Two electrons in a prolate quantum dot

Two electrons in a trap with frequencies 2, 2 and 1 have the relative Hamiltonian H = p² + ¼[4(x² + y²) + z²] + λ/r on ℝ³, in oscillator units, with λ = 4. E₁ ≤ E₂ ≤ … are its triplet levels that are even in z, with angular momentum 3 about that axis.

Bounds, including ρ, are rounded outwards (lower ones down, upper ones up). Gaps come from the printed numbers.

At λ = 0, the levels (i + ½) + 2(j + 1), with i even and j = 3, 5, …, begin with 8.5 at (0, 3), 10.5 at (2, 3), 12.5 at (0, 5), 12.5 at (4, 3) and 14.5 at (2, 5). The tangent 4/r ≥ 6/2.42 − 2r²/2.42³ takes 0.5645 off each squared trap frequency, leaving modes 0.6599 and 1.8535. So E₁ ≥ 10.223 from 2.4793 + 0.5 × 0.6599 + 4 × 1.8535 and E₂ ≥ 11.543 from 2.4793 + 2.5 × 0.6599 + 4 × 1.8535.

Trial functions are rᵏ Y(l, m = 3) exp(−0.35r²), with θ the angle from the z axis and |l| ≤ k ≤ D. H sends rᵏ to [l(l + 1) − k(k + 1)]rᵏ⁻² + λrᵏ⁻¹ + (1.4k + 2.1)rᵏ + (0.51 − 0.75 cos²θ)rᵏ⁺², and between l = 3, 5 and 7, cos²θ has diagonal 1/9, 41/117, 93/221 and couplings √(16/891) and √(72/1859).

Levels rise with λ, and if Eₙ₊₁ ≥ ρ, a state with mean η < ρ and variance σ² proves Eₙ ≥ η − σ²/(ρ − η). So start from E₅ ≥ 14.5, and raise λ while the Ritz value of E₄ (D = 28) stays under that.
λ | Ritz values just below η | η − σ²/(ρ − η) | from here on
4 | 10.39, 11.95, 13.77 | 14.2736 − (1.8×10⁻¹⁰)/(14.5 − 14.2736) | E₄ ≥ 14.273

At λ = 4, take ρ = 14.273. On the lowest three Ritz vectors, each negative eigenvalue μ of H − ρ against (H − ρ)² gives one of Lehmann's lower bounds ρ + 1/μ, from E₃ down. E₁'s gap is relative to its Coulomb shift 1.89.
D | functions | E₃ | E₂ | E₁ | σ² for E₁ | gap | time
6 | 6 | [11.67, 14.35] | [10.37, 12.61] | ≤ 10.420 | 0.11 | – | 7 ms
8 | 12 | [11.96, 14.24] | [10.39, 12.09] | [5.55, 10.40] | 0.022 | 257% | 10 ms
12 | 30 | [13.03, 13.82] | [11.935, 11.955] | [10.390105, 10.390206] | 0.00030 | 0.0053% | 20 ms
16 | 56 | [13.741, 13.767] | [11.95192, 11.95207] | [10.39017960, 10.39018007] | 1.8×10⁻⁶ | 2.5×10⁻⁵% | 30 ms
24 | 132 | [13.7651597, 13.7651618] | [11.952043605, 11.952043609] | [10.390179964, 10.390179965] | 1.9×10⁻¹¹ | 5.3×10⁻⁸% | 90 ms
For E₁ alone, ρ = 11.543 would have served too. E₁'s trial state has weights 0.8997, 0.0915, 0.0081, 0.0006 in l = 3, 5, 7, 9, and under 0.0001 in each other l.